An interlayer exciton

The carriers' planes are d = 10 apart, so v = 1/√(r² + 100). In excitonic units the relative motion in the continuum plane has H = −½∇² + V, with V = −v. Enclose E, the third level with angular momentum m = 1.

Bounds are rounded outwards (lower ones down, upper ones up), and coefficients so as to lower each tangent and raise the parabola. Gaps and percentages come from the printed numbers.

On radial functions, with measure r dr, H = −½(d²/dr² + (1/r)d/dr) + 0.5/r² + V. Near 0, v ≈ 0.1 − 0.0005r², and far out v ≈ 1/r − 50/r³. Since V ≥ −1/r, the Coulomb level with two nodes, n = 7/2, gives E ≥ −1²/(2·3.5²) = −2/49. V is convex in 1/r, so it lies above its tangent at r = 18, −0.01146 − 0.668/r. Hence E ≥ −0.01146 − 0.668²/(2·3.5²) ≥ −0.02968. V is concave in r², so it lies below the parabola −0.03566 + 0.000007134r² that touches at r = 40. Its frequency is ω = √0.000014268, so E ≤ −0.03566 + 6ω ≤ −0.01299.

Some values, each from the unrounded v:
r | r·v | V | tangent | parabola
1 | 0.0995 | −0.0995 | −0.679 | −0.0357
3 | 0.287 | −0.0958 | −0.234 | −0.0356
8 | 0.625 | −0.0781 | −0.0950 | −0.0352
20 | 0.894 | −0.0447 | −0.0449 | −0.0328
30 | 0.949 | −0.0316 | −0.0337 | −0.0292
50 | 0.981 | −0.0196 | −0.0248 | −0.0178
80 | 0.992 | −0.0124 | −0.0198 | 0.0100
200 | 0.999 | −0.00499 | −0.0148 | 0.250

Temple's E ≥ ⟨H⟩ − variance/(ρ − ⟨H⟩) needs a floor ρ under all but three levels of m = 1. The tangent at r = 26, with n = 9/2, gives −0.00463 − 0.8131²/(2·4.5²) ≥ −0.02096. Counting nodes in a staircase below V gives ρ = −0.01498.

Lehmann's and Ritz's bounds from r (1 + αr)exp(−αr), with a geometric sequence of α chosen afresh in each row. The moments (uncertified) are Ritz's, and the variance is that of the mixture with the highest Temple bound. Gaps are relative to the binding at the best upper bound.
functions | first α | ratio | ⟨r⟩ | ⟨v⟩ | variance | lower | upper | gap/binding | seconds, given the α
3 | 0.12 | 1.2 | 44.6 | 0.0252 | 1.1e-5 | −0.0220 | −0.0196 | 0.11 | 0.02
4 | 0.1 | 1.3 | 34.2 | 0.0347 | 1.1e-5 | −0.0217 | −0.0205 | 0.057 | 0.02
5 | 0.1 | 1.3 | 35.0 | 0.0322 | 3.6e-6 | −0.02120 | −0.02100 | 0.0095 | 0.02
7 | 0.09 | 1.3 | 33.3 | 0.0339 | 3.4e-7 | −0.0211427 | −0.0211355 | 3.4e-4 | 0.03
10 | 0.09 | 1.2 | 33.3 | 0.0339 | 6.0e-10 | −0.021136965 | −0.021136870 | 4.5e-6 | 0.04
14 | 0.08 | 1.2 | 33.3 | 0.0339 | 1.6e-13 | −0.021136873587 | −0.021136873561 | 1.2e-9 | 0.05

So −0.021136873587 ≤ E ≤ −0.021136873561. Half of the variance comes from r < 29 with three functions, and from r < 30 with 14. Relative to the binding energy, the earlier lower bounds fall short of the best upper one by 93% (Coulomb) and 40% (tangent).

Varying d:
d | tangent | parabola | lower | upper
3.5 | −0.03813 | −0.01375 | −0.029618 | −0.029615
7 | −0.03334 | −0.0134 | −0.024128 | −0.024127
10 | −0.02968 | −0.01299 | −0.021137 | −0.021136
14 | −0.02575 | −0.01237 | −0.018327 | −0.018326
28 | −0.01759 | −0.01026 | −0.012918 | −0.012917